Ground state of a quantum graph with two independent loops and five Dirichlet ends

The wires are AB, AC, BD, BE, CF, CH, EG, FH, FI, GI, AO, EO, GO, HO, IO of length 1. On each, the Hamiltonian is −d²/dx². At an end marked O, ψ = 0. At the vertices A to I, ψ is continuous and its outgoing slopes add up to zero. Bound the lowest level λ₁.

Bounds are rounded outwards (lower ones down, upper ones up), and the tabulated energies are rounded up. Gaps come from the printed bounds.

The total length is 15, and cutting BD would isolate a part from O, so rearrangement onto an interval with one free end gives λ₁ ≥ π²/900 ≥ 0.0109.

The torsion function w solves −w″ = 1. Its vertex values, named after the vertices, obey Σ(own − neighbour's)/ℓ = Σℓ/2, summed over a vertex's wires, of lengths ℓ:

6A − 2B − 2C = 3
−2A + 6B − 2D − 2E = 3
−2A + 6C − 2F − 2H = 3
−2B + 2D = 1
−2B + 6E − 2G = 3
−2C + 6F − 2H − 2I = 3
−2E + 6G − 2I = 3
−2C − 2F + 6H = 3
−2F − 2G + 6I = 3

So (A, B, C, D, E, F, G, H, I) = (1556, 1964, 1897, 2233, 1296, 1820, 1117, 1508, 1248)/538.

wire | ℓ | w, with x from the first end | maximum | ∫w | ∫w²
AB | 1 | 778/269 + 677x/538 − x²/2 | 3.651 at B | 3.355 | 11.30
AC | 1 | 778/269 + 305x/269 − x²/2 | 3.526 at C | 3.292 | 10.88
BD | 1 | 982/269 + x − x²/2 | 4.151 at D | 3.984 | 15.89
BE | 1 | 982/269 − 399x/538 − x²/2 | 3.651 at B | 3.113 | 9.82
CF | 1 | 1897/538 + 96x/269 − x²/2 | 3.590 at x = 96/269 | 3.538 | 12.52
CH | 1 | 1897/538 − 60x/269 − x²/2 | 3.526 at C | 3.248 | 10.59
EG | 1 | 648/269 + 45x/269 − x²/2 | 2.423 at x = 45/269 | 2.326 | 5.42
FH | 1 | 910/269 − 43x/538 − x²/2 | 3.383 at F | 3.176 | 10.12
FI | 1 | 910/269 − 303x/538 − x²/2 | 3.383 at F | 2.935 | 8.71
GI | 1 | 1117/538 + 200x/269 − x²/2 | 2.353 at x = 200/269 | 2.281 | 5.21
AO | 1 | 778/269 − 1287x/538 − x²/2 | 2.892 at A | 1.529 | 3.04
EO | 1 | 648/269 − 1027x/538 − x²/2 | 2.409 at E | 1.288 | 2.14
GO | 1 | 1117/538 − 424x/269 − x²/2 | 2.076 at G | 1.121 | 1.62
HO | 1 | 754/269 − 1239x/538 − x²/2 | 2.803 at H | 1.485 | 2.86
IO | 1 | 624/269 − 979x/538 − x²/2 | 2.320 at I | 1.243 | 2.00

For a positive function, the least value of −w″/w is a lower bound (Barta), so λ₁ ≥ 1/max w ≥ 0.2409. As a trial state, w gives λ₁ ≤ ∫w/∫w² ≈ 37.91/112.1, at most 0.3382.

Grounding one more vertex (ψ = 0 there) gives a lowest level of at most λ₂. The new torsion function peaks at 2.437 for A, 2.880 for B, 3.159 for C, 3.213 for D, 3.169 for E, 7/2 for F, 3.536 for G, 29/8 for H and 3.724 for I. With A grounded it has B = 101/55, C = 433/220, D = 257/110, E = 92/55, F = 134/55, G = 37/22, H = 433/220, I = 103/55 and peaks on CF and on FH, so Barta gives λ₂ ≥ 0.410.

With more digits, the energy of w is 37.9145/112.118 ≈ 0.33817, and its variance is 15/112.118 − 0.33817² ≈ 0.01943. Temple's bound is 0.33817 − 0.01943/(0.41 − 0.33817), so λ₁ ≥ 0.0676, no better than Barta's 0.2409. Each further step solves −v″ = w and replaces w by v. The table gives its energy and variance, and Temple's bound both with λ₂ ≥ 0.41 and with λ₂ ≥ 0.635, which an exact count of levels proves.

step | upper | variance | lower, with 0.41 | with 0.635 | smaller gap/upper | time so far
1 | 0.33817 | 0.01943 | 0.0676 | 0.2727 | 19% | <1 ms
2 | 0.33191 | 0.00038 | 0.3270 | 0.3306 | 0.39% | 2 ms
3 | 0.331475 | 3.44×10⁻⁵ | 0.33103 | 0.33136 | 0.035% | 5 ms
4 | 0.3314234 | 4.7×10⁻⁶ | 0.331363 | 0.331407 | 0.0049% | 8 ms